Lowest level of a quantum-well structure with 450 meV barriers

In this cross-section the outer rectangles reach to infinity. The inner columns are 4, 6 and 3 nm wide, and the inner rows, from the top, 3, 4 and 4 nm high.

  1   [2]   3    4    5
 [6]  [7]  [8]  [9]  10
 11  [12] [13]  14   15
[16] [17] [18] [19]  20
 21   22   23   24   25

Brackets mark the well material, with V = 0 and effective mass m = 0.025. Elsewhere V = 450 meV and m = 0.067. Bound the lowest level E of −∇·c∇ + V in the plane, where c = (38.1/m) meV·nm², and its binding energy below the continuum of the quantum wells. Where is the coarse lower bound's slack?

Bounds, including those on the binding energy, are rounded outwards (lower ones down, upper ones up). Gaps and binding energies come from the printed bounds.

In meV and nm, c = 1524 in the well and 568.7 outside. Motion along any one column or row costs at least that line's one-dimensional lowest level ε.

line | well widths | ε ≥
column 1, 6, 11, 16, 21 | 3 nm and 4 nm | 168.2
column 2, 7, 12, 17, 22 | unbounded | 0
column 3, 8, 13, 18, 23 | 11 nm | 53.4
column 4, 9, 14, 19, 24 | 3 nm and 4 nm | 168.2
column 5, 10, 15, 20, 25 | no well | 450
row 1, 2, 3, 4, 5 | 4 nm | 169.2
row 6, 7, 8, 9, 10 | unbounded | 0
row 11, 12, 13, 14, 15 | 10 nm | 60.6
row 16, 17, 18, 19, 20 | unbounded | 0
row 21, 22, 23, 24, 25 | no well | 450

The outermost lines put the continuum's edge between 168.251 and 168.252. With ε as the potential along the other axis, and the smaller c throughout, the adiabatic bound is E ≥ 57.1 by columns and 57.3 by rows. Hard walls around a 10×11 nm rectangle give E ≤ 1524×221π²/12100 ≤ 274.8, too high to show binding.

Hersch's method gives each shared border its own number p, and adds p∫ψ² over that border to the energy on one side and −p∫ψ² on the other, which changes nothing in total. Each rectangle then separates into intervals with these Robin coefficients at their ends (c∂ψ/∂n + pψ = 0), and E is at least the lowest rectangle's level. The table gives each interval's two coefficients and its ground state, with rounded constants and coordinates measured within the rectangle, and adds up the exact levels, each rounded down.

rectangle | x ends: ground state | y ends: ground state | level ≥
1 | (open, −355): exp(0.624x) | (−275, open): exp(−0.484y) | 450 − 221.7 − 133.0 = 95.3
2 | (355, 250): cos(0.294x − 0.67) | (−240, open): exp(−0.157y) | 132.1 − 37.8 = 94.3
3 | (−250, −65): cosh(0.447(6−x) − 0.26) | (−370, open): exp(−0.651y) | 450 − 113.5 − 240.8 = 95.7
4 | (65, 340): cos(0.412x − 0.27) | (−505, open): exp(−0.888y) | 450 + 96.7 − 448.5 = 98.2
5 | (−340, open): exp(−0.598x) | (−290, open): exp(−0.510y) | 450 − 203.3 − 147.9 = 98.8
6 | (open, −315): exp(0.207x) | (245, 275): cos(0.323y − 0.46) | −65.2 + 159.4 = 94.2
7 | (315, −5): cos(0.198x − 0.81) | (−85, 240): cos(0.151y + 0.35) | 59.5 + 34.7 = 94.2
8 | (5, 395): sin(0.169(6−x) + 0.58) | (−110, 370): cos(0.183y + 0.38) | 43.4 + 51.0 = 94.4
9 | (−395, 535): sinh(0.235(3−x) + 0.81) | (145, 505): cos(0.345y − 0.27) | −84.5 + 181.2 = 96.7
10 | (−535, open): exp(−0.941x) | (270, 290): cos(0.511y − 0.75) | 450 − 503.4 + 148.4 = 95.0
11 | (open, −325): exp(0.572x) | (−250, −245): cosh(0.546(4−y) − 1.1) | 450 − 185.8 − 169.5 = 94.7
12 | (325, −30): cos(0.187x − 0.85) | (85, 85): cos(0.164y − 0.33) | 53.1 + 40.9 = 94.0
13 | (30, 380): cos(0.177x − 0.11) | (85, 110): cos(0.175y − 0.31) | 47.8 + 46.6 = 94.4
14 | (−380, 295): cosh(0.671(3−x) + 1.0) | (−170, −145): cosh(0.411(4−y) − 0.72) | 450 − 256.3 − 96.3 = 97.4
15 | (−295, open): exp(−0.519x) | (−290, −270): cosh(0.595(4−y) − 1.1) | 450 − 153.1 − 201.1 = 95.8
16 | (open, −280): exp(0.184x) | (440, 250): cos(0.310y − 0.75) | −51.5 + 145.9 = 94.4
17 | (280, −35): cos(0.172x − 0.82) | (455, −85): sin(0.182y + 0.55) | 44.8 + 50.2 = 95.0
18 | (35, 315): cos(0.170x − 0.13) | (455, −85): sin(0.182y + 0.55) | 43.8 + 50.2 = 94.0
19 | (−315, 515): sinh(0.152(3−x) + 0.48) | (460, 170): cos(0.292y − 0.80) | −35.3 + 129.7 = 94.4
20 | (−515, open): exp(−0.906x) | (320, 290): cos(0.441y − 0.91) | 450 − 466.5 + 110.5 = 94.0
21 | (open, −80): exp(0.141x) | (open, −440): exp(0.774y) | 450 − 11.3 − 340.5 = 98.2
22 | (80, −10): cos(0.156x − 0.74) | (open, −455): exp(0.800y) | 450 + 13.7 − 364.1 = 99.6
23 | (10, 85): cos(0.150x − 0.12) | (open, −455): exp(0.800y) | 450 + 12.8 − 364.1 = 98.7
24 | (−85, 315): sin(0.192(3−x) + 0.33) | (open, −460): exp(0.809y) | 450 + 20.9 − 372.2 = 98.7
25 | (−315, open): exp(−0.554x) | (open, −320): exp(0.563y) | 450 − 174.5 − 180.1 = 95.4

Hence E ≥ 94.0, set by rectangles 12, 18 and 20. Subdividing tightens this. Each row below uses the optimal p on its grid for the lower bound, and Rayleigh–Ritz with piecewise biquadratic functions for the upper one. Those end in exponential tails.

parts per inner side | per open side | numbers p | lower | upper | gap/binding | time
1 | 1 | 40 | 94.6 | 107.3 | 18% | 8 ms
2 | 2 | 180 | 97.03 | 98.58 | 2.2% | 20 ms
4 | 4 | 760 | 97.65 | 98.04 | 0.55% | 80 ms
8 | 8 | 3120 | 97.879 | 97.976 | 0.14% | 0.4 s
16 | 17 | 13284 | 97.943 | 97.970 | 0.038% | 2.6 s

It binds by 70.281 to 70.309 meV (the table divides by the first), where the adiabatic bound allows 111.0 and the certificate 74.3.

With undivided rectangles, the best p makes all 25 levels equal, and their Lagrange multipliers act as probabilities. On the best trial state the 25 inequalities have a total slack of 97.970 − 94.6 ≈ 3.4. The shares, uncertified, are:

rectangle | multiplier | trial probability | slack
13 | 21.8% | 22.6% | 0.7%
18 | 13.9% | 14.9% | 0.9%
12 | 14.3% | 14.4% | 1.8%
8 | 10.6% | 10.5% | 1.6%
17 | 8.8% | 9.5% | 1.4%
7 | 7.8% | 7.7% | 1.6%
2 | 5.8% | 4.0% | 9.6%
16 | 3.6% | 3.4% | 5.9%
6 | 2.8% | 2.1% | 6.7%
11 | 1.8% | 1.9% | 20.1%
19 | 1.9% | 1.9% | 2.7%
3 | 1.5% | 1.6% | 25.5%
14 | 1.2% | 1.3% | 7.9%
9 | 1.0% | 1.0% | 1.7%
23 | 0.9% | 1.0% | <0.1%
1 | 0.8% | 0.7% | 9.7%
22 | 0.6% | 0.7% | <0.1%
4 | 0.1% | 0.1% | 1.2%
the other seven together | 0.8% | 0.7% | 1.0%